Free energy of the spin-½ Ising model in a tilted field on the hyperkagome lattice with two types of bond at T = 3

The infinite hyperkagome lattice has sites A to F in each cell (x,y,z). With a bare letter meaning cell 0, the bonds of type 1 are the translates of A–B(1,0,0), A–C, A–D, A–F(0,0,−1), B–C, B–E, B–F(−1,0,−1), C–D and C–E; those of type 2 are the translates of D–E(0,−1,0), D–F and E–F(0,1,0). Each site has Pauli matrices X, Y, Z, and H is the sum of −ZᵢZⱼ over bonds of type 1, (1/2) ZᵢZⱼ over bonds of type 2 and −Xᵢ − 2 Zᵢ over sites. Bound f = −T ln tr e^(−H/T) per site.

Bounds are rounded outwards (lower ones down, upper ones up). Gaps and their scale Δ come from the printed numbers, and Δ is rounded up.

Cover the lattice with copies of a tile of N sites. The product of their Gibbs states gives Nf ≤ −T ln tr e^(−H_tile/T) + ⟨cut bonds⟩ (Gibbs–Bogoliubov).

The tile 1 = F(0,0,−1), 2 = A, 3 = B, 4 = C, 5 = D, 6 = E has the trace e^(6.57) + e^(4.49) + e^(3.91) + e^(3.86) + e^(3.84) + … ≈ 1081.5, and the cut bonds add −0.3628, so f ≤ −3.5535.

Now order the sites by z, then y, then x, then letter. Give each a shield, a few earlier sites, and let h be its bonds to earlier sites plus its field. By strong subadditivity, f is at least the mean over sites of ⟨h⟩ − T[S(site and shield) − S(shield)]. Each term alone is at least −T ln λmax(R), where R is e^(−h/T) traced over the site.
A has the earlier neighbour F(0,0,−1), and R has eigenvalues 2.226, 3.218. Its shield then grows by E(0,−1,0), A(−1,0,0).
B has the earlier neighbours A(−1,0,0), F(−1,0,−1), and R has eigenvalues 2.112, 2.582 (×2), 4.206. Its shield then grows by A.
C has the earlier neighbours B, A, and R has eigenvalues 2.112, 2.582 (×2), 4.206. Its shield then grows by E(0,−1,0).
D has the earlier neighbours C, A, E(0,−1,0), and R has eigenvalues 2.141 (×2), 2.372 (×2), 2.861 (×2), 3.662, 4.864.
E has the earlier neighbours C, B, and R has eigenvalues 2.112, 2.582 (×2), 4.206. Its shield then grows by F(0,1,−1).
F has the earlier neighbours D, E(0,−1,0), and R has eigenvalues 2.226, 2.582 (×2), 3.218. Its shield then grows by F(−1,0,0).
So −(1/2) ln(3.218 × 4.206 × 4.206 × 4.864 × 4.206 × 3.218) gives f ≥ −4.12. The Markov entropy decomposition instead minimizes that mean over density matrices that agree wherever their images under H's symmetries overlap, with shields grown to k sites. Its gap to the best tiling's f ≤ −3.5535 is given relative to Δ = 1.52, the most that the best lower bound lets f lie below −T ln 2.
k | unknown averages | f ≥ | gap/Δ | time
1 | 140 | −3.5949 | 2.7% | 0.2 s
2 | 159 | −3.5947 | 2.7% | 0.2 s
3 | 606 | −3.5904 | 2.4% | 0.8 s

These are some uncertified averages in the density matrices that attain those bounds, with a dash where none of them holds the sites.
average | k = 1 | k = 2 | k = 3
⟨ZZ⟩ on A, B(1,0,0) | 0.843 | 0.844 | 0.839
⟨ZZ⟩ on A, D | 0.702 | 0.702 | 0.704
⟨ZZ⟩ on D, E(0,−1,0) | 0.499 | 0.501 | 0.511
⟨X⟩ on A | 0.179 | 0.179 | 0.179
⟨Z⟩ on A | 0.891 | 0.892 | 0.902
⟨X⟩ on D | 0.245 | 0.245 | 0.244
⟨Z⟩ on D | 0.727 | 0.727 | 0.733
⟨ZZ⟩ on A, E(0,−1,0) | 0.620 | 0.639 | 0.658
⟨ZZ⟩ on F(0,0,−1), E(0,−1,0) | – | 0.460 | 0.530

For comparison, the high-temperature series −T ln 2 − (53/16)T⁻¹ − (263/48)T⁻² − (2975/384)T⁻³ is no bound. It is set beside the bounds on f here.
T | k = 2 ≥ | tiles ≤ | series
12 | −8.649 | −8.615 | −8.636
6 | −4.893 | −4.836 | −4.899
3 | −3.595 | −3.553 | −4.079
3/2 | −3.385 | −3.373 | −7.979
3/4 | −3.374 | −3.366 | −33.041